Building a superpotential for the attractive Hellmann potential, one function at a time

In the continuum in three dimensions, H = −½∇² + V(r) in atomic units, with V(r) = −(1 + 10e^(−r))/r. Bound the lowest level E with ℓ = 0 and with ℓ = 1 by factorizing H. Errors are relative to the binding energy.

Bounds are rounded outwards (lower ones down, upper ones up). Errors come from the printed numbers, unless stated otherwise.

For ℓ = 0 and any φ(r), let A = d/dr − 1/r + φ. On reduced radial functions H = ½A†A + L, where L = V + ½(φ′ + 2φ/r − φ²), so E ≥ inf L (Barta), as A†A ≥ 0. If the solution of Au = 0 has a finite norm and energy, it gives the upper bound ⟨L⟩. Maximizing inf L is a convex problem. Of 27 candidate terms, each step adds the one that does best and can be rounded and proved in interval arithmetic, with near ties going to the shorter formula. A few of the others, picked by rank, are compared with it, using unrounded and uncertified optima. The tables give each step's bounds, L at a few radii, and the time to round and prove the lower bound. Errors are measured from the middle of the node count's interval.

1. Alone, a constant leaves an error of 18%. Using 1/(0.5 + r) instead would make it about the same, and using e^(−2r) instead would make it 1.2 times as large. With φ = 11, L = 10/r − 60.5 − 10e^(−r)/r ≥ −60.5, tightest at r = ∞. Here u = r exp(−11r).
2. Adding 1/(0.5 + r) removes 95% of the error. That gain would be 99% as large with e^(−2r), 54% with 1/r and under 1% with r e^(−4r²). With φ = 10.16 + 0.48/(0.5 + r), L = 9.16/r − 51.6128 + 0.48/(r(0.5 + r)) − 4.8768/(0.5 + r) − 0.3552/(0.5 + r)² − 10e^(−r)/r ≥ −51.64, tightest at r ≈ 0.087 and ∞. Here u = r (0.5 + r)^(−0.48) exp(−10.16r).
3. Adding r e^(−2r) removes 99% of the error. That gain would be 94% as large with e^(−5r), 91% with r/√(0.04 + r²) and under 1% with 1/r. With φ = 10.1 + 0.4516/(0.5 + r) + 1.292r e^(−2r), L = 9.1/r − 51.005 + 0.4516/(r(0.5 + r)) − 4.56116/(0.5 + r) − 0.32777128/(0.5 + r)² − 10e^(−r)/r + 1.938e^(−2r) − 14.3412r e^(−2r) − 0.5834672r e^(−2r)/(0.5 + r) − 0.834632r²e^(−4r) ≥ −51.1512, tightest at r ≈ 0.056 and 0.21.
4. Adding r e^(−100r²) removes 60% of the error. That gain would be 76% as large with r/√(0.0025 + r²). With φ = 10.114 + 0.4435/(0.5 + r) + 1.2715r e^(−2r) + 0.0254r e^(−100r²), φ′ = −1.774/(1 + 2r)² + 1.2715(1 − 2r)e^(−2r) + (0.0254 − 5.08r²)e^(−100r²) and L ≥ −51.1473, tightest at r ≈ 0.036, 0.12 and 0.21.

A validated node count gives −51.1447146 < E < −51.1447145.
step | lower | error | upper | error | L(0.02) | L(0.061) | L(0.12) | L(0.22) | L(0.4) | time
1 | −60.5 | 18% | −51.1427 | 0.0039% | −50.6 | −50.8 | −51.1 | −51.5 | −52.3 | 4 ms
2 | −51.64 | 0.97% | −51.1428 | 0.0037% | −48.25 | −51.48 | −51.53 | −50.88 | −49.99 | 30 ms
3 | −51.1512 | 0.013% | −51.1447107 | 7.5×10⁻⁶% | −51.1003 | −51.1508 | −51.1467 | −51.1511 | −51.0814 | 50 ms
4 | −51.1473 | 0.0051% | −51.1447114 | 6.2×10⁻⁶% | −51.1414 | −51.1462 | −51.1473 | −51.1472 | −51.0883 | 0.1 s

Refitting without one term multiplies the final unrounded error by 120 (a constant), 3700 (1/(0.5 + r)), 160 (r e^(−2r)) and 2.5 (r e^(−100r²)). At step 3 the dual optimum (uncertified), the lowest-energy distribution that these terms can't rule out, puts probabilities 0.49 and 0.51 at r ≈ 0.0570 and 0.217. Its ⟨r⟩ ≈ 0.139 and ⟨V⟩ ≈ −111 compare with the true 0.137 and −111.

For ℓ = 1, L = V + ½(φ′ + 4φ/r − φ²).

1. Alone, 1/(2 + r) leaves an error of 11%. Using e^(−0.5r) instead would make it 1.3 times as large, and using 1/√r instead would make it 5.0 times as large. With φ = 12.5/(2 + r), L = −1/r + 25/(r(2 + r)) − 84.375/(2 + r)² − 10e^(−r)/r ≥ −7.89, tightest at r ≈ 0.37. Here u = r² (2 + r)^(−25/2).
2. Adding r e^(−0.5r) removes 98% of the error. That gain would be 98% as large with r e^(−0.25r²). With φ = 11.006/(2 + r) + 1.915r e^(−0.5r), L = −1/r + 22.012/(r(2 + r)) + 4.7875e^(−0.5r) − 0.47875r e^(−0.5r) − 66.069018/(2 + r)² − 21.07649r e^(−0.5r)/(2 + r) − 10e^(−r)/r − 1.8336125r²e^(−r) ≥ −7.112, tightest at r ≈ 0.13 and 0.51. Here u = r² (2 + r)^(−11.006) exp(7.66e^(−0.5r) + 3.83r e^(−0.5r)).
3. Adding a constant removes 75% of the error. That gain would be 66% as large with r/√(4 + r²). With φ = 6.6/(2 + r) + 0.78r e^(−0.5r) + 2.2122, L = 3.4244/r − 2.44691442 + 13.2/(r(2 + r)) − 14.60052/(2 + r) + 1.95e^(−0.5r) − 1.920516r e^(−0.5r) − 25.08/(2 + r)² − 5.148r e^(−0.5r)/(2 + r) − 10e^(−r)/r − 0.3042r²e^(−r) ≥ −7.1007, tightest at r ≈ 0.28 and 0.71.

A validated node count gives −7.0969560 < E < −7.0969559.
step | lower | error | upper | error | L(0.1) | L(0.27) | L(0.45) | L(0.72) | L(1) | time
1 | −7.89 | 11% | −7.026 | 1.0% | −0.57 | −7.56 | −7.77 | −6.79 | −5.72 | 8 ms
2 | −7.112 | 0.21% | −7.09663 | 0.0046% | −7.109 | −7.107 | −7.110 | −7.095 | −7.005 | 30 ms
3 | −7.1007 | 0.053% | −7.096945 | 0.00015% | −7.0329 | −7.1007 | −7.0988 | −7.1006 | −7.0896 | 40 ms

At step 3 the dual optimum (uncertified), the lowest-energy distribution that these terms can't rule out, puts probabilities 0.507 and 0.493 at r ≈ 0.266 and 0.723. Its ⟨r⟩ ≈ 0.491 and ⟨V⟩ ≈ −20.5 compare with the true 0.489 and −20.5.

These factorizations alone put the excitation energy between 44.0440 and 44.0504.